How much charge puts BH⁵⁺'s 5gγ level at −0.78125?

An electron in ℝ³ has H = −½Δ − λ(5/r_A + 1/r_B) in atomic units, with A and B fixed 0.8 apart. 5gγ is the lowest level with axial angular momentum 4. We enclose the coupling λ at which its energy is −0.78125.

Bounds are rounded outwards (lower ones down, upper ones up), and the denominator ⟨P·WP⟩ is rounded down. Gaps come from the printed bounds.

Put ξ = (r_A+r_B)/0.8, η = (r_B−r_A)/0.8 and ψ = (x+iy)⁴e^(−0.5ξ)P(ξ,η), with AB along z. Times 2r_Ar_B, the equation becomes LP = λWP, with W = 4.8ξ + 3.2η ≥ 1.6 and
LP = −(ξ²−1)(P_ξξ − P_ξ) − 10ξ(P_ξ − 0.5P) − (1−η²)(P_ηη − 0.25P) + 10ηP_η.
L is symmetric for the weight [(ξ²−1)(1−η²)]⁴e^(−ξ), under which ξ and η are independent, with ⟨ξ⟩ = 2431/266, ⟨ξ²⟩ = 12288/133, ⟨η²⟩ = 1/11, ⟨η⁴⟩ = 3/143, ⟨η⁶⟩ = 1/143 and ⟨η⁸⟩ = 7/2431.

λ is the lowest eigenvalue of this problem, and Temple's bound needs a floor ρ under the second. The values of 1/λ are the eigenvalues of the attraction relative to −½Δ + 0.78125. For one charge Z they are (4/5)Z times 1/5 (once), 1/6, 1/7, …, from hydrogen's levels at m = 4. By Weyl's inequality, the sum's second is at most A's second plus B's first. So 1/λ₂ ≤ (4)(1/6) + (4/5)(1/5), and ρ = 75/62 will do. Adding the two top ones already gives λ ≥ 25/24.

L acts as
L(1) = 0.25 + 5ξ − 0.25η²,
L(η) = 10.25η + 5ξη − 0.25η³,
L(η²) = −2 + 22.25η² + 5ξη² − 0.25η⁴,
so P = 11 + 4η + η² has LP = 0.75 + 55ξ + 41η + 20ξη + 19.5η² + 5ξη² − η³ − 0.25η⁴ and WP = 52.8ξ + 35.2η + 19.2ξη + 12.8η² + 4.8ξη² + 3.2η³.
Then ⟨P·LP⟩/⟨P·WP⟩ ≈ 5730.963/5486.588, the mean, is between 1.04454 and 1.04455, so λ ≤ 1.04455. The residual f = LP − 1.04WP is
0.75 + 0.088ξ + 4.392η + 0.032ξη + 6.188η² + 0.008ξη² − 4.328η³ − 0.25η⁴.
Averaged over η, f² is about 3.27 + 0.253ξ + 0.00797ξ², and its exact coefficients give ⟨f²⟩ ≤ 6.32. The variance is at most ⟨f²/W⟩/⟨P·WP⟩, and W ≥ 1.6 puts that under 6.32/(1.6×5486.588) ≤ 0.000720. Temple's bound, mean − variance/(ρ − mean), is λ ≥ 1.04454 − 0.000720/(75/62 − 1.04455) ≥ 1.0401, still short of 25/24.

Goerisch's device recovers what W ≥ 1.6 wastes: for any polynomial w, ⟨f²/W⟩ ≤ 2⟨fw⟩ − ⟨Ww²⟩ + ⟨(f−Ww)²⟩/1.6. From 3.95 at w = 0, the best w of degrees (0,1) in ξ and η gives 0.589 (λ ≥ 1.04388), (1,2) gives 0.205 (λ ≥ 1.04431), (1,4) gives 0.177 (λ ≥ 1.04434), (2,6) gives 0.154 (λ ≥ 1.04437) and (4,8) gives 0.148 (λ ≥ 1.04437).

At w = 0, dropping any term but the 11 from 11 + 4η + η² leaves [0.948, 1.047] without 4η and [1.0378, 1.0446] without η².

Lehmann's method maximizes Temple's bound over all P of given degrees in ξ and η, still with ρ = 75/62. The small w has the same degrees as P, and the large w, which the gap refers to, one more in ξ and two more in η. Each row raises whichever degree turns out to help more.
degrees | λ ≥ (small w) | λ ≥ (large w) | λ ≤ | gap/λ | time
(0,0) | 0.9572 | 1.0416 | 1.0469 | 0.51% | 2 ms
(0,1) | 1.04273 | 1.04441 | 1.04455 | 0.013% | 3 ms
(0,2) | 1.044379 | 1.044495 | 1.044524 | 0.0028% | 5 ms
(1,2) | 1.0444874 | 1.0445131 | 1.0445196 | 0.00062% | 10 ms
(2,2) | 1.0445034 | 1.0445170 | 1.0445193 | 0.00022% | 20 ms
(3,2) | 1.0445069 | 1.0445180 | 1.0445192 | 0.00011% | 40 ms
(3,3) | 1.04451767 | 1.04451858 | 1.04451909 | 4.9×10⁻⁵% | 70 ms
(4,3) | 1.04451858 | 1.04451889 | 1.04451908 | 1.8×10⁻⁵% | 0.2 s
(5,3) | 1.044518858 | 1.044518997 | 1.044519069 | 6.9×10⁻⁶% | 0.2 s

By scaling, charges 5 and 1 at the distance 0.8λ have the energy (−0.78125)/λ². By the virial theorem, distance times energy falls as they part, so BH⁵⁺ at 0.8 has 5gγ above (−0.78125)/1.044518 ≥ −0.7480.